Ground-state bootstrap of a chain of double wells

On the whole of ℝ⁴, with ħ = 1, H = 0.5p_x² + 0.5p_y² + 0.5p_z² + p_w² + V and
  V = −2(x² + y² + z² + w²) + 0.5(x⁴ + y⁴ + z⁴ + w⁴) + 0.5(x²y² + y²z² + z²w²).
Bound the ground energy E₀ on both sides.

Bounds, including derived ones, are rounded outwards (lower ones down, upper ones up). Widths, growth factors and percentages come from the printed numbers.

Expanded, V = 0.5x⁴ + 0.5x²y² + 0.5y⁴ + 0.5y²z² + 0.5z⁴ + 0.5z²w² + 0.5w⁴ − 2x² − 2y² − 2z² − 2w². The ground state is invariant under w → −w, z → −z, y → −y and x → −x. The partial derivatives of V are
  V_x = 2x³ + xy² − 4x
  V_y = x²y + 2y³ + yz² − 4y
  V_z = y²z + 2z³ + zw² − 4z
  V_w = z²w + 2w³ − 4w
Stationarity, ⟨[H, O]⟩ = 0, gives
  O = xp_x: ⟨p_x²⟩ = 2⟨x⁴⟩ + ⟨x²y²⟩ − 4⟨x²⟩
  O = yp_y: ⟨p_y²⟩ = ⟨x²y²⟩ + 2⟨y⁴⟩ + ⟨y²z²⟩ − 4⟨y²⟩
  O = zp_z: ⟨p_z²⟩ = ⟨y²z²⟩ + 2⟨z⁴⟩ + ⟨z²w²⟩ − 4⟨z²⟩
  O = wp_w: ⟨p_w²⟩ = 0.5⟨z²w²⟩ + ⟨w⁴⟩ − 2⟨w²⟩
So E₀ = ⟨ε⟩, with ε = 1.5x⁴ + 1.5x²y² + 1.5y⁴ + 1.5y²z² + 1.5z⁴ + 1.5z²w² + 1.5w⁴ − 4x² − 4y² − 4z² − 4w².

Every state has ⟨O†O⟩ ≥ 0, and the ground state also has ⟨O†[H, O]⟩ ≥ 0, as O cannot lower its energy. For O = ∂_x + W, with a polynomial W, these are ⟨P⟩ ≥ 0 and ⟨N⟩ ≥ 0, where
  P = xV_x + W² − W_x, N = ½V_xx − 2WV_x + 0.5W_x² + 0.5W_y² + 0.5W_z² + W_w², and likewise in the other variables, with their own ⟨p²⟩ from above as the first term of P.

From below:
  O = ∂_x + 0.3x: P₁ = 2x⁴ + x²y² − 3.91x² − 0.3
  O = ∂_y + 0.5y: P₂ = x²y² + 2y⁴ + y²z² − 3.75y² − 0.5
  O = ∂_z + 0.6z: P₃ = y²z² + 2z⁴ + z²w² − 3.64z² − 0.6
  O = ∂_w + 0.3w: P₄ = 0.5z²w² + w⁴ − 1.91w² − 0.3
  ε − 0.5P₁ − 0.5P₂ − 0.5P₃ − P₄ = 0.5x⁴ + 0.5x²y² + 0.5y⁴ + 0.5y²z² + 0.5z⁴ + 0.5z²w² + 0.5w⁴ − 2.045x² − 2.125y² − 2.18z² − 2.09w² + 1
This equals −4.4 + vᵀGv, where the positive pivots of G's Gaussian elimination show that it is a sum of squares:
  v = (w², z², y², x², 1), G = [0.5, 0.25, 0, 0, −1.045; 0.25, 0.5, 0.25, 0, −1.09; 0, 0.25, 0.5, 0.25, −1.0625; 0, 0, 0.25, 0.5, −1.0225; −1.045, −1.09, −1.0625, −1.0225, 5.4], pivots ≈ 0.50, 0.38, 0.33, 0.31, 0.12
Hence E₀ ≥ −4.4.

From above:
  O = ∂_x + 1.3x: N₅ = −5.2x⁴ − 2.6x²y² + 13.4x² + 0.5y² − 1.155
  O = ∂_y + 1.5y: N₆ = −3x²y² − 6y⁴ − 3y²z² + 0.5x² + 15y² + 0.5z² − 0.875
  O = ∂_z + 1.5z: N₇ = −3y²z² − 6z⁴ − 3z²w² + 0.5y² + 15z² + 0.5w² − 0.875
  O = ∂_w + 1.3w: N₈ = −2.6z²w² − 5.2w⁴ + 0.5z² + 13.4w² − 0.31
  −ε − 0.289N₅ − 0.252N₆ − 0.252N₇ − 0.289N₈ = 0.0028x⁴ + 0.0074x²y² + 0.012y⁴ + 0.012y²z² + 0.012z⁴ + 0.0074z²w² + 0.0028w⁴ + 0.0014x² − 0.0505y² − 0.0505z² + 0.0014w² + 0.864385
This equals 0.76 + 0.009x²y² + 0.009z²w² + vᵀGv:
  v = (w², z², y², x², 1), G = [0.0028, −0.0008, 0, 0, 0.0007; −0.0008, 0.012, 0.006, 0, −0.02525; 0, 0.006, 0.012, −0.0008, −0.02525; 0, 0, −0.0008, 0.0028, 0.0007; 0.0007, −0.02525, −0.02525, 0.0007, 0.104385], pivots ≈ 0.0028, 0.012, 0.0089, 0.0027, 0.033
Hence E₀ ≤ −0.76.

Give weight 1 to x, y, z and w and weight 2 to each momentum. Both conditions, for all O up to a total weight, and stationarity, for products of two such O, form a semidefinite program in the moments. Its least and greatest ⟨H⟩ bound E₀, and its duals are checked exactly. The width between the bounds is relative to the zero-point energy, E₀ − min V ≈ 3.07.

constraints | free moments | lower | upper | width | seconds
⟨V⟩ with position moments only | 14 | −4.8001 | none | — | 0.05
weight 2, without ⟨O†[H, O]⟩ ≥ 0 | 14 | −4.28 | none | — | 0.08
weight 2 (19 operators) | 14 | −4.28 | −0.84 | 1.1 | 0.1
weight 3 (55 operators) | 40 | −1.90 | −0.84 | 0.35 | 0.4
weight 4 (140 operators) | 93 | −1.7361 | −1.37 | 0.12 | 2
weight 5 (316 operators) | 205 | −1.73178 | −1.705 | 0.0087 | 28

Trial states give E₀ ≤ −1.659 (Hartree product) and E₀ ≤ −1.73158 (26 oscillator states a variable). The bootstrap's upper bound passes the first at weight 5.

With constraints left out at weight 4, each bound's distance from the opposite end of the best interval, [−1.73178, −1.73158], grows by the factor in brackets:

restriction | lower | upper
no product of two momenta | −1.761 (×6.5) | −1.29 (×1.2)
⟨O†O⟩ only to weight 3 | −1.89 (×35) | −1.25 (×1.3)
no O of weight 4 acts on x | −1.807 (×17) | −1.18 (×1.5)
no O of weight 4 acts on y | −1.774 (×9.4) | −1.21 (×1.4)
no O of weight 4 acts on z | −1.771 (×8.7) | −1.18 (×1.5)

The same constraints bound other means. The further columns are uncertified.

mean of | certified at weight 4 | a loose optimum at weight 2, without ⟨O†[H, O]⟩ ≥ 0 | Hartree product state
x² | [0.86, 1.27] | 1.592 | 1.03
y² | [0.59, 0.87] | 0.91 | 0.67
z² | [0.62, 0.87] | 0.88 | 0.69
w² | [0.87, 1.11] | 1.65 | 0.96
x²y² | [0.50, 0.77] | 1.46 | 0.69
z²w² | [0.51, 0.72] | 1.45 | 0.66
y²w² | [0.52, 1.02] | 1.51 | 0.64
x⁴ | [1.6, 2.7] | 2.535 | 1.98
p_x² | [0.43, 0.91] | 0.16 | 0.53

The loose optimum has ⟨x⁴⟩/⟨x²⟩² = 1.00, as if |x| took a single value, while the true ratio is in [0.9, 3.7]. The variance of w is at least 0.87, so the dipole sum rule makes its polarizability at least 2 × 0.87² ≥ 1.513. A Gaussian with variances 0.25, 0.52, 0.58 and 0.73, centred at (−0.99, 0, 0, 0), gives E₀ ≤ −1.120, above the best upper bound by 20% of the zero-point energy.